Spin-polarized electrons in the n = 0 Landau level at ν = 1/7 with Coulomb repulsion: bounds in the thermodynamic limit

Spin-polarized electrons are restricted to the n = 0 Landau level of the infinite plane, at filling ν = 1/7. In units of the magnetic length ℓ and e²/ℓ, the potential's Fourier transform is 2πf(q)/q with f = 1, the level's form factor is F(q) exp(−q²/4) with F = 1, and a uniform background cancels the q = 0 term. Bound e, the least energy per particle of a translation-invariant state.

Bounds are rounded outwards (lower ones down, upper ones up). Gaps come from the printed numbers.

A full level has the exchange energy −X, with X = ½∫ f F² exp(−q²/2) dq ≈ 0.626658 (rounded up), and uniform Hartree–Fock has e₀ = −νX ≈ −0.08952. Fourier components b_G of the local filling add Σ b_G² U(G)/(2ν), where U is the direct minus the exchange potential. These periodic states (the crystals are triangular), averaged over translations, bound e from above. Each shows its first shells with |b_G| > 0.002, with U at the unrounded G, and r collects the other shells and the rounding.
Stripes of wave number 1.1, G ≈ 1.10, 2.20, 3.30: e₀ + (7/2)·[2·0.138²·(−0.451) + 2·0.124²·(−0.483) + 2·0.103²·(−0.321) + r] ≤ −0.241, with r ≈ −0.0045.
Electron crystal, G ≈ 1.02, 1.76, 2.04: e₀ + (7/2)·[6·0.110²·(−0.399) + 6·0.066²·(−0.547) + 6·0.051²·(−0.510) + r] ≤ −0.27937, with r ≈ −0.003022.
Two-electron bubbles, G ≈ 0.72, 1.25, 1.44: e₀ + (7/2)·[6·0.109²·(−0.034) + 6·0.059²·(−0.513) + 6·0.041²·(−0.551) + r] ≤ −0.179, with r ≈ −0.007.
Three-electron bubbles, G ≈ 0.59, 1.02, 1.18: e₀ + (7/2)·[6·0.109²·0.280 + 6·0.058²·(−0.399) + 6·0.039²·(−0.488) + r] ≤ −0.092, with r ≈ −0.0082.

The pair projector on relative angular momentum m has the Fourier transform 4π L_m(q²) exp(−q²/2), with Laguerre's L_m. A positive-definite interaction costs at least its Hartree energy less its self-energy, which for that projector is ν − (−1)^m per particle. Pairs with even m don't occur, so their energies can be changed freely, and the others can be lowered. So add any pair energies w_m with w_m ≤ 0 for odd m and P(q) = f F² + 2q Σ w_m L_m(q²) ≥ 0 for q ≥ 0. Then e ≥ −X − (6/7) Σ_even w_m + (8/7) Σ_odd w_m.
With w₀, …, w₂ = −0.42, −0.07, 0, Σ w_m L_m(x) = −0.49 + 0.07 x, at x = q². An exact root count shows P ≥ 0, with a local minimum of 0.0020 at q ≈ 1.53. So e ≥ −0.626658 + (−6/7)·(−0.42) + (8/7)·(−0.07) ≥ −0.34666.
With w₀, …, w₈ = −0.575, −0.1611, −0.0718, −0.0359, −0.0177, −0.0086, −0.0034, −0.0012, 0.0001, Σ w_m L_m(x) = −0.8746 + 0.5542 x − 0.4451 x²/2! + 0.2971 x³/3! − 0.1467 x⁴/4! + 0.0486 x⁵/5! − 0.009 x⁶/6! + 0.0004 x⁷/7! + 0.0001 x⁸/8!, at x = q². An exact root count shows P ≥ 0, with local minima of 6.6×10⁻⁵ at q ≈ 1.06, 0.0022 at q ≈ 2.04, 0.020 at q ≈ 3.11 and 2.3 at q ≈ 4.28. So e ≥ −0.626658 + (−6/7)·(−0.6678) + (8/7)·(−0.2068) ≥ −0.29061.

The table gives nearly the best such bound, with w_m to six places, as more m are used, so its rows are separate certificates that can beat the more coarsely rounded working above. It also describes the dual optimum (uncertified): the rings where P = 0, which carry all its structure factor, and its pairs per particle in each channel, which would be 2/7 without correlations.
m ≤ | e ≥ | gap | first rings, q | pairs, m = 1, 3, … | time
0 | −0.62666 | 183% | – | – | 0.1 s
2 | −0.34610 | 35% | 1.53 | 0 | 0.2 s
4 | −0.30740 | 15% | 1.24, 2.69 | 0, 0 | 0.3 s
6 | −0.29465 | 8.0% | 1.12, 2.26, 3.62 | 0, 0, 0 | 0.1 s
8 | −0.28998 | 5.6% | 1.06, 2.04, 3.13 | 0, 0, 0, 0 | 0.3 s
12 | −0.28814 | 4.6% | 1.02, 1.89, 2.78 | 0, 0, 0, 0 | 0.3 s
20 | −0.28807 | 4.6% | 1.02, 1.88, 2.72 | 0, 0, 0, 0 | 0.5 s
32 | −0.28790 | 4.5% | 1.02, 1.78, 2.11 | 0, 0, 0, 0 | 0.9 s
So −0.28790 ≤ e ≤ −0.27937, with the lower bound from the row m ≤ 32, whose own certificate isn't printed. Gaps are shares of e₀ − (−0.27937) = 0.18985, and include the trial state's error.

Other fillings, with m ≤ 20:
ν | e ≥ | e ≤ | best state tried
1/6 | −0.30967 | −0.29856 | electron crystal
1/4 | −0.37280 | −0.35114 | electron crystal
1/3 | −0.42276 | −0.38846 | electron crystal
2/5 | −0.45585 | −0.41218 | electron crystal
1/2 | −0.49740 | −0.44331 | electron crystal